Cluster expansion of a lattice gas on the square bilayer: how to share the energy among clusters

The infinite square bilayer consists of the integer points (x, y, z) with z = 0 or 1, with metric R² = x² + y² + z². Each site has an occupation n = 0 or 1, and H = Σ V nᵢnⱼ + Σ W nᵢnⱼnₖ + Σ Y nᵢnⱼnₖnₗ − Σ μ nᵢ, counting each pair once, with couplings labelled by symmetry class. W acts on every image of the right triangle (0,0,0), (1,0,0), (0,0,1) (4 per site). Y acts on every image of the square (0,0,0), (1,0,0), (0,0,1), (1,0,1) (1 per site).

class | R² | example | pairs per site
1 | 1 | (0,0,0) to (1,0,0), Δz = 0 | 2
1′ | 1 | (0,0,0) to (0,0,1), Δz = ±1 | 1/2
2′ | 2 | (0,0,0) to (1,1,0), Δz = 0 | 2

Bound the ground-state energy per site, E₀, for (V₁, V₁′, V₂′, W, Y, μ) = (4, 2, 1, 1, −1, 5), (5, 2, 4, 2, −2, 13) and (4, −3, 3, 1, 1, 21).

With spatial averages θ = ⟨n⟩, P = ⟨nᵢnⱼ⟩, T = ⟨nᵢnⱼnₖ⟩ and U = ⟨nᵢnⱼnₖnₗ⟩, the energy per site is E = 2V₁P₁ + (1/2)V₁′P₁′ + 2V₂′P₂′ + 4WT + YU − μθ. If a cluster's energy ε averages to E over its symmetry images, then E₀ ≥ min ε. Equal shares divide each coefficient by the number of such terms in the cluster. Optimized shares, from a linear program, move weight between terms that are congruent under the lattice's symmetries. Consistent marginals also allow differences of congruent products that are not in H, which average to zero too. Every bound is checked exactly on all states. The clusters need not be nested, and a site's letter also stands for its value.

sites | cluster | terms in θ, P₁, P₁′, P₂′, T, U | states up to symmetry
8 | a (0,0,0), b (1,0,0), c (0,1,0), d (1,1,0), e (0,0,1), f (1,0,1), g (0,1,1), k (1,1,1) | 8, 8, 4, 4, 16, 4 | 34
10 | a (0,−1,0), b (−1,0,0), c (0,0,0), d (1,0,0), e (0,1,0), f (0,−1,1), g (−1,0,1), k (0,0,1), l (1,0,1), m (0,1,1) | 10, 8, 5, 8, 16, 4 | 123
12 | a (0,0,0), b (1,0,0), c (2,0,0), d (0,1,0), e (1,1,0), f (2,1,0), g (0,0,1), k (1,0,1), l (2,0,1), m (0,1,1), o (1,1,1), p (2,1,1) | 12, 14, 6, 8, 28, 7 | 592

The 8-site cluster can be checked by hand. The table below lists its states up to symmetry, with their sums of the terms in θ, P₁, P₁′, P₂′, T, U, and their energies.
For (4, 2, 1, 1, −1, 5), equal shares for (θ, P₁, P₁′, P₂′, T, U) are (−5/8, 1, 1/4, 1/2, 1/4, −1/4), which gives ε₁ ≥ −3/2.
For (5, 2, 4, 2, −2, 13), equal shares are (−13/8, 5/4, 1/4, 2, 1/2, −1/2), which gives ε₂ ≥ −4.
For (4, −3, 3, 1, 1, 21), equal shares are (−21/8, 1, −3/8, 3/2, 1/4, 1/4), which gives ε₃ ≥ −17/2.

abcdefgk | sums of its terms | 8ε₁ | 8ε₂ | 8ε₃
00000000 | 0, 0, 0, 0, 0, 0 | 0 | 0 | 0
00000001 | 1, 0, 0, 0, 0, 0 | −5 | −13 | −21
00000011 | 2, 1, 0, 0, 0, 0 | −2 | −16 | −34
00000110 | 2, 0, 0, 1, 0, 0 | −6 | −10 | −30
00000111 | 3, 2, 0, 1, 0, 0 | 5 | −3 | −35
00001111 | 4, 4, 0, 2, 0, 0 | 20 | 20 | −28
00010001 | 2, 0, 1, 0, 0, 0 | −8 | −24 | −45
00010010 | 2, 0, 0, 0, 0, 0 | −10 | −26 | −42
00010011 | 3, 1, 1, 0, 1, 0 | −3 | −23 | −56
00010110 | 3, 0, 0, 1, 0, 0 | −11 | −23 | −51
00010111 | 4, 2, 1, 1, 2, 0 | 6 | −6 | −55
00011000 | 2, 0, 0, 0, 0, 0 | −10 | −26 | −42
00011001 | 3, 0, 1, 1, 0, 0 | −9 | −21 | −54
00011010 | 3, 1, 0, 0, 0, 0 | −7 | −29 | −55
00011011 | 4, 2, 1, 1, 1, 0 | 4 | −10 | −57
00011110 | 4, 2, 0, 1, 0, 0 | 0 | −16 | −56
00011111 | 5, 4, 1, 2, 2, 0 | 21 | 17 | −48
00110011 | 4, 2, 2, 0, 4, 1 | 6 | −16 | −64
00110101 | 4, 2, 1, 0, 2, 0 | 2 | −22 | −67
00110110 | 4, 1, 1, 1, 1, 0 | −4 | −20 | −65
00110111 | 5, 3, 2, 1, 5, 1 | 15 | 1 | −63
00111100 | 4, 2, 0, 0, 0, 0 | −4 | −32 | −68
00111101 | 5, 3, 1, 1, 2, 0 | 9 | −9 | −68
00111111 | 6, 5, 2, 2, 6, 1 | 32 | 28 | −54
01100110 | 4, 0, 2, 2, 0, 0 | −8 | −16 | −66
01100111 | 5, 2, 2, 2, 2, 0 | 7 | −1 | −67
01101001 | 4, 0, 0, 2, 0, 0 | −12 | −20 | −60
01101011 | 5, 2, 1, 2, 2, 0 | 5 | −3 | −64
01101111 | 6, 4, 2, 3, 4, 0 | 26 | 30 | −56
01110111 | 6, 4, 3, 2, 8, 2 | 28 | 24 | −59
01111011 | 6, 4, 2, 2, 6, 1 | 24 | 18 | −62
01111110 | 6, 4, 2, 2, 4, 0 | 22 | 14 | −68
01111111 | 7, 6, 3, 3, 10, 2 | 47 | 55 | −48
11111111 | 8, 8, 4, 4, 16, 4 | 72 | 96 | −28

For (4, 2, 1, 1, −1, 5), take particles only where x + y + z ≡ 0 mod 2 (4-site cell). Its moments (θ, P₁, P₁′, P₂′, T, U) are (1/2, 0, 0, 1/2, 0, 0), so E₀ ≤ −3/2. The table gives a lowest state of each cluster under equal shares, and its lower bounds. Gaps, in brackets, are relative to the ordering energy (a uniformly random configuration’s energy minus this one’s), 11/16 + 3/2 = 35/16. Consistent marginals gain nothing over optimized shares on these clusters. An entry “same” repeats the bound to its left.

sites | lowest state | equal | optimized
8 | 01101001 | −3/2 | same
10 | 0101010001 | −2 (23%) | −5/3 (7.6%)
12 | 000101101000 | −5/3 (7.6%) | −3/2

So E₀ = −3/2. On 10 sites equal shares pick 0101010001, which, averaged over the cluster's symmetries, gives ⟨c⟩ = 0 but ⟨a⟩ = 1/2, although these are congruent.

For (5, 2, 4, 2, −2, 13), take particles only where y + z ≡ 0 mod 2 (4-site cell). Its moments are (1/2, 1/4, 0, 0, 0, 0), so E₀ ≤ −4. Gaps, in brackets, are relative to the ordering energy, −7/8 + 4 = 25/8. Consistent marginals gain nothing over optimized shares on these clusters.

sites | lowest state | equal | optimized
8 | 00111100 | −4 | same
10 | 0101010001 | −26/5 (38%) | −13/3 (11%)
12 | 010010101101 | −61/14 (11%) | −4

So E₀ = −4.

For (4, −3, 3, 1, 1, 21), take the structure found for (5, 2, 4, 2, −2, 13). Its moments are (1/2, 1/4, 0, 0, 0, 0), so E₀ ≤ −17/2. Gaps, in brackets, are relative to the ordering energy, −109/16 + 17/2 = 27/16. Consistent marginals gain nothing over optimized shares on these clusters.

sites | lowest state | equal | optimized
8 | 00111100 | −17/2 | same
10 | 1101111011 | −12 (207%) | −55/6 (40%)
12 | 101101101101 | −79/7 (165%) | −17/2

So E₀ = −17/2.

The linear programs for the two largest clusters took 0.06 s on 10 sites and 0.2 s on 12 sites.